The order of the levels of the Cornell potential for bottomonium

In the continuum in three dimensions, H = −0.2∇² + V(r), in GeV and GeV⁻¹, for two quarks of mass 5, with V(r) = −0.4/r + 0.2r. A level's label starts with its number of radial nodes plus one. In what order do the lowest levels come, and how short a proof does each step have?

Bounds are rounded outwards (lower ones down, upper ones up), and each staircase's heights away from the curve that it bounds, sometimes with an extra margin. Gaps between levels come from the printed numbers.

At a fixed energy ε, w = √r times the radial function obeys w″ = Qw in the variable ln r, with Q = (ℓ + ½)² + 5r²(V − ε). By Sturm's theorem its zeros count the sector's levels below ε, and raising Q can only remove zeros. So a staircase above Q can prove that one level is below ε, and a staircase below Q that the next is above. The table lists consecutive levels from a validated integration, with the running number of states, not counting spin. It then gives the uncertified kinetic energy, the gap to the next level, between the middles of their intervals and relative to the lower one's kinetic energy, a separating ε, and the fewest steps found for the two staircases, with at most 60 each and round radii.

level | E between | states | ⟨T⟩ | gap | ε | steps
1s | 0.0389 and 0.0390 | 1 | 0.376 | 109% | 0.33 | 5 + 3
1p | 0.4476 and 0.4477 | 4 | 0.314 | 36% | 0.48 | 19 + 13
2s | 0.5605 and 0.5606 | 5 | 0.374 | 34% | 0.65 | 15 + 9
1d | 0.6863 and 0.6864 | 10 | 0.343 | 34% | 0.74 | 10 + 13
2p | 0.8030 and 0.8031 | 13 | 0.390 | 19% | 0.84 | 28 + 7
1f | 0.8782 and 0.8783 | 20 | 0.384 | 6.6% | – | none found
3s | 0.9035 and 0.9036 | 21 | 0.442 | 19% | 0.96 | 31 + 25
2d | 0.9887 and 0.9888 | 26 | 0.424 | 14% | 1.02 | 28 + 10
1g | 1.0464 and 1.0465 | 35 | 0.426 | – | – | –

Two of these pairs of staircases are written out below. On a step of height ±k², let a be k times its length in ln r. Then y = w′/w becomes k(y + k tanh a)/(k + y tanh a) for +k², and k(y − k tan a)/(k + y tan a) for −k². A finite first step starts w at y = k, and the last step adds a zero if it's entered with y < −k. A wall is an infinitely high step, which starts w at zero or ends the count. Each row gives the radius where a step ends, its height (proved in interval arithmetic), a, the new y and the zeros so far. The proof itself uses unrounded a and y.

For 2s < 0.65, Q = 0.25 − 2r − 3.25r² + r³, and a staircase above Q must give at least two zeros:
r | height | a | y | zeros
0.1 | 0.26 | – | 0.5099 | 0
0.2 | 0.02 | 0.09803 | 0.3873 | 0
0.31 | −0.27 | 0.2277 | 0.2276 | 0
0.43 | −0.65 | 0.2638 | 0.009099 | 0
0.54 | −1.13 | 0.2421 | −0.2529 | 0
0.67 | −1.62 | 0.2746 | −0.6477 | 0
0.85 | −2.24 | 0.3561 | −1.436 | 0
1.6 | −3.18 | 1.128 | 7.450 | 1
1.95 | −7.17 | 0.5297 | 2.237 | 1
2.85 | −8.59 | 1.112 | −1.453 | 1
3.3 | −5.8 | 0.3531 | −3.009 | 1
3.7 | −0.98 | 0.1133 | −4.772 | 1
4.3 | 11.07 | 0.5000 | −9.595 | 1
5.7 | 68.46 | 2.332 | 10.69 | 2
∞ | wall | – | – | 2

For 1d > 0.65, Q = 6.25 − 2r − 3.25r² + r³, and a staircase below Q must give no zeros:
r | height | a | y | zeros
0.97 | 2.16 | – | 1.470 | 0
1.3 | 0.35 | 0.1732 | 1.102 | 0
1.6 | −1.18 | 0.2256 | 0.6915 | 0
1.9 | −2.43 | 0.2679 | 0.2350 | 0
3.1 | −3.46 | 0.9106 | −1.858 | 0
3.5 | −1.4 | 0.1436 | −2.626 | 0
4 | 2.31 | 0.2030 | −3.549 | 0
4.8 | 10.24 | 0.5834 | −4.474 | 0
∞ | 32.36 | – | k ≈ 5.689 | 0

For 1d < 0.74, Q = 6.25 − 2r − 3.7r² + r³, and a staircase above Q must give at least one zero:
r | height | a | y | zeros
0.93 | 6.26 | – | 2.502 | 0
1.3 | 2 | 0.4737 | 1.756 | 0
1.6 | −0.4 | 0.1313 | 1.224 | 0
1.85 | −2.32 | 0.2211 | 0.7463 | 0
2.15 | −3.78 | 0.2922 | 0.1448 | 0
3.2 | −5.21 | 0.9077 | −2.569 | 0
3.7 | −1.14 | 0.1550 | −4.384 | 0
4.3 | 8.75 | 0.4445 | −8.260 | 0
5.6 | 54.64 | 1.953 | 15.82 | 1
∞ | wall | – | – | 1

For 2p > 0.74, Q = 2.25 − 2r − 3.7r² + r³, and a staircase below Q must give at most one zero:
r | height | a | y | zeros
0.4 | 0.9 | – | 0.9487 | 0
0.6 | −0.1 | 0.1282 | 0.6547 | 0
0.78 | −1.1 | 0.2752 | 0.3049 | 0
0.96 | −2.2 | 0.3080 | −0.1567 | 0
1.1 | −3.1 | 0.2397 | −0.6001 | 0
1.3 | −4.5 | 0.3544 | −1.547 | 0
1.6 | −6.4 | 0.5253 | −4.667 | 0
3.4 | −10.5 | 2.442 | −0.8787 | 1
3.8 | −8.1 | 0.3166 | −2.015 | 1
4.2 | −4 | 0.2002 | −3.042 | 1
4.7 | 2.6 | 0.1814 | −4.162 | 1
5.6 | 14.9 | 0.6763 | −5.175 | 1
∞ | 50.6 | – | k ≈ 7.113 | 1